An electron and two charges in a hard spheroid

Let r₁ and r₂ be the distances from z = −0.5 and z = 0.5 on the axis. An electron is kept to r₁ + r₂ < 1.5, with ψ = 0 on the boundary and H = −½∇² + 1/r₁ − 2/r₂, in effective atomic units. Enclose E, the lowest level with L_z = 0, in the 3D continuum.

Bounds are rounded outwards (lower ones down, upper ones up), as are the least and greatest ratios before they are added. Gaps come from the printed numbers.

Removing the wall and the repulsion gives E ≥ −2.

With ξ, η = (r₁ ± r₂) and ψ = f(ξ)g(η), 2r₁r₂(H − ε)ψ/ψ = α(ξ) + β(η), where
  αf = (1 − ξ²)f″ − 2ξf′ − (½εξ² + ξ)f,
  βg = (η² − 1)g″ + 2ηg′ + (½εη² − 3η)g.
For positive f and g that vanish at the wall, min α + min β ≥ 0 proves E ≥ ε, and max α + max β ≤ 0 proves E ≤ ε, since (H − ε)ψ/ψ then has one sign (Barta). Put ξ = 1 + ½t in f and η = 1 − 2t in g, with derivatives in t from now on. When a quotient's numerator and denominator are expanded in t^j(1 − t)^(n − j), it is a weighted mean of the ratios of their coefficients.

At ε = 9:
  αf = −(4t + t²)f″ − (4 + 2t)f′ − (5.5 + 5t + 1.125t²)f, and a finite α needs f″(1) = −(6/5)f′(1),
  f = (1 − t)(8 − 3t) = 8 − 11t + 3t²,
  α = (−5.5t + 6t² + 3.375t³)/(8 − 3t),
  with ratios 0/8 ≈ 0.000, −5.5/21 ≈ −0.262, −5/18 ≈ −0.278, 3.875/5 ≈ 0.775.
  βg = −(t − t²)g″ − (1 − 2t)g′ + (1.5 − 12t + 18t²)g,
  g = 6 + 6t − 17t² − 3t³ + 14t⁴ − 5t⁵,
  β = (3 + 17t − 64.5t² + 47.5t³ + 156t⁴ − 379.5t⁵ + 312t⁶ − 90t⁷)/(6 + 6t − 17t² − 3t³ + 14t⁴ − 5t⁵),
  with ratios 3/6 ≈ 0.500, 38/48 ≈ 0.792, 100.5/145 ≈ 0.693, 85/212 ≈ 0.401, 146/162 ≈ 0.901, 46.5/65 ≈ 0.715, 11.5/13 ≈ 0.885, 1.5/1 ≈ 1.500.
Since −0.28 + 0.40 > 0, E ≥ 9.

At ε = 12:
  αf = −(4t + t²)f″ − (4 + 2t)f′ − (7 + 6.5t + 1.5t²)f,
  f = (1 − t)(8 − 3t) = 8 − 11t + 3t²,
  α = (−12 − 13t + 7.5t² + 4.5t³)/(8 − 3t),
  with ratios −12/8 ≈ −1.500, −49/21 ≈ −2.333, −54.5/18 ≈ −3.028, −13/5 ≈ −2.600.
  βg = −(t − t²)g″ − (1 − 2t)g′ + (3 − 18t + 24t²)g,
  g = 6 + 11t − 17t² − 21t³ + 32t⁴ − 10t⁵,
  β = (7 + 15t − 18t² − 257t³ + 956t⁴ − 1410t⁵ + 948t⁶ − 240t⁷)/(6 + 11t − 17t² − 21t³ + 32t⁴ − 10t⁵),
  with ratios 7/6 ≈ 1.167, 64/53 ≈ 1.208, 219/175 ≈ 1.251, 123/269 ≈ 0.457, 293/208 ≈ 1.409, 108/81 ≈ 1.333, 17/15 ≈ 1.133, 1/1 ≈ 1.000.
Since −1.50 + 1.41 < 0, E ≤ 12.

Polynomials fitted to flatten α and β do better, and are checked exactly. Numerical solutions guide the fits and each ε. The ranges are taken at ε ≈ E, and gaps are relative to the rise 12.2 above the free level for charge 2. Degree 2 gave no enclosure.
degree | range of α | range of β | lower | upper | relative gap | seconds
3 | 0.50 | 0.34 | 9.3 | 11.7 | 0.20 | 0.2
4 | 0.0051 | 0.29 | 9.93 | 10.63 | 0.057 | 0.2
6 | 2.9e-5 | 0.013 | 10.223 | 10.251 | 0.0023 | 0.1
8 | 3.3e-8 | 2.8e-4 | 10.23657 | 10.23718 | 5.0e-5 | 0.2
11 | 1.1e-12 | 1.7e-7 | 10.23687913 | 10.23687949 | 3.0e-8 | 0.2
α and β approach the separation constants −0.8509 and 0.8509 (uncertified).

Scaling the wall and both foci together:
focus's z | lower | upper
0.35 | 23.3551 | 23.3552
0.45 | 13.1712 | 13.1713
0.5 | 10.2368 | 10.2369
0.7 | 4.1666 | 4.1667